A lower bound from overlapping impurity models for a C₁₂H₁₀ hydrocarbon with one pentagon and one hexagon in the Hubbard model

The molecule is C₁₂H₁₀, with the SMILES C=CC=C1C=Cc2ccccc21. Its 12 carbons, numbered in that order, have one π orbital each, and the 13 bonds are 1–2–…–12, 4–12 and 7–12. The Hamiltonian is H = −t Σ hᵢⱼ + U Σ nᵢ↑nᵢ↓, where hᵢⱼ = Σσ (c†ᵢσ cⱼσ + h.c.) hops along a bond. Here t = 1 and U = 3, so energies are in units of t.

We bound E₀, the lowest energy of this finite lattice model with 12 π electrons, by writing H as small impurity models plus free electrons.

Bounds are rounded outwards (lower ones down, upper ones up). Gaps and their percentages come from the printed numbers.

The Hückel levels are −2.394, −1.733, −1.414, −1.158, −0.750, −0.499, 0.232, 0.906, 1.229, 1.414, 1.923 and 2.244, so 12 free electrons close a shell below a gap of 0.731. The best determinant found, which breaks spin symmetry with |n↑ − n↓| up to 0.77, gives −7.363 and a Lanczos vector of spin 0 over 853,776 determinants gives E₀ ≤ −8.819. The difference, 1.456, serves as the correlation energy.

Let P be the spin-summed density matrix of free electrons at a temperature τ. For τ = 0.7, the best of seven tried for single atoms, the chemical potential is −0.01 and the occupations, each rounded from its full value, are 1.94, 1.84, 1.76, 1.67, 1.48, 1.33, 0.83, 0.42, 0.29, 0.23, 0.12 and 0.08. In P, atom i is tied to just one other orbital, its bath fᵢ ∝ Σ Pᵢⱼcⱼ over j ≠ i. Since 3n↑n↓ = 1.5(n − 1)² + 1.5(n − 1), we take from H, for each atom, the two-orbital piece 1.5(nᵢ − 1)² − vΣσ(c†ᵢσfᵢσ + h.c.) + a(nᵢ − 1) + b(Σσ f†ᵢσfᵢσ − 1), with fᵢ normalized. What remains has no interaction, and the lowest energies of all the parts add up to a lower bound, although the fᵢ overlap. A piece's lowest energy is taken over all electron numbers. Below, fᵢ is row i of 100P, rounded and without its smallest entries; v, a and b are tuned; and the slack is the piece's mean in the trial state less its bound.

atom | fᵢ ∝ | v | a | b | energy ≥ | slack
1 | 55c₂ − 6c₄ | 0.37 | 0.17 | 0.14 | −0.3037 | 0.058
2 | 55c₁ + 49c₃ − 5c₅ − 4c₁₂ | 0.71 | 0.04 | 0.06 | −0.8560 | 0.088
3 | 49c₂ + 46c₄ − 5c₆ − 5c₁₁ − 4c₇ | 0.5 | 0.19 | 0.11 | −0.5007 | 0.128
4 | 46c₃ + 45c₅ + 41c₁₂ − 6c₁ − 4c₆ − 4c₇ − 4c₁₀ − 3c₈ | 0.63 | 0.24 | 0.23 | −0.7164 | 0.134
5 | 51c₆ + 45c₄ − 5c₂ − 5c₈ − 5c₁₁ − 5c₁₂ − 4c₇ | 0.51 | 0.16 | 0.14 | −0.5161 | 0.100
6 | 51c₅ + 45c₇ − 5c₃ − 4c₄ − 4c₉ − 4c₁₁ − 4c₁₂ | 0.55 | 0.21 | 0.21 | −0.5814 | 0.109
7 | 46c₈ + 45c₆ + 42c₁₂ − 9c₁₀ − 4c₃ − 4c₄ − 4c₅ | 0.69 | 0.16 | 0.23 | −0.8212 | 0.120
8 | 51c₉ + 46c₇ − 10c₁₁ − 5c₅ − 3c₄ | 0.52 | 0.16 | 0.14 | −0.5323 | 0.090
9 | 51c₈ + 50c₁₀ − 10c₁₂ − 4c₆ | 0.57 | 0.11 | 0.11 | −0.6146 | 0.082
10 | 51c₁₁ + 50c₉ − 9c₇ − 4c₄ | 0.57 | 0.12 | 0.11 | −0.6146 | 0.086
11 | 51c₁₀ + 47c₁₂ − 10c₈ − 5c₃ − 5c₅ − 4c₆ | 0.53 | 0.13 | 0.1 | −0.5486 | 0.086
12 | 47c₁₁ + 42c₇ + 41c₄ − 10c₉ − 5c₅ − 4c₂ − 4c₆ | 0.67 | 0.14 | 0.19 | −0.7859 | 0.115

The 12 pieces add up to at least −7.3915. H's one-body matrix less theirs has eigenvalues e = −1.340, −0.712, −0.487, −0.325, −0.201, −0.200, −0.198, −0.195, −0.194, −0.152, 0.085 and 0.319, and the remainder is Σ e(n − 1) over those orbitals. With 12 electrons Σ e(n − 1) is at least −2.930, so E₀ ≥ −2.93 − 7.3915 = −10.3215. The 12 pieces' slacks add up to 1.196, which is 80% of the 1.5025 between this and the upper bound. The pieces take so much hopping that the gap at the Fermi level shrinks from 0.731 to almost nothing in the remainder.

With P unrounded, τ sets how far the baths reach. A piece can also be a bond with its baths (orthogonalized to it and each other), any one-body terms and tuned shares of U. Each bound is found and verified in about 0.7 s for atoms and 3.0 s for bonds, and gaps are shares of the correlation energy.

τ | neighbours' share of Σ Pᵢⱼ², i ≠ j | E₀ ≥ from 12 atoms | gap | E₀ ≥ from 13 bonds | gap
0.1 | 85% | −11.224 | 165% | −9.758 | 64%
0.2 | 89% | −10.880 | 142% | −9.683 | 59%
0.3 | 92% | −10.581 | 121% | −9.613 | 55%
0.5 | 96% | −10.340 | 104% | −9.453 | 44%
0.7 | 98% | −10.312 | 103% | −9.370 | 38%
1 | 99% | −10.380 | 107% | −9.346 | 36%
2 | 99.9% | −10.573 | 120% | −9.486 | 46%

Without baths, the bounds and gaps are −15.826 (481%) for atoms, −13.506 (322%) for bonds, −10.969 (148%) for triples and −9.792 (67%) for connected sets of four. At best, −9.346 ≤ E₀ ≤ −8.819. At other U, the best of those temperatures give:

U | best determinant | E₀ ≤ | τ | E₀ ≥ from atoms | gap | τ | E₀ ≥ from bonds | gap
0.5 | −14.387 | −14.439 | 0.1 | −14.543 | 200% | 0.1 | −14.471 | 62%
1 | −12.882 | −13.094 | 0.2 | −13.468 | 176% | 0.1 | −13.213 | 56%
2 | −9.890 | −10.734 | 0.5 | −11.715 | 116% | 0.7 | −11.084 | 41%
4 | −5.725 | −7.326 | 1 | −9.127 | 112% | 1 | −7.946 | 39%
8 | −2.964 | −4.133 | 2 | −5.878 | 149% | 2 | −4.670 | 46%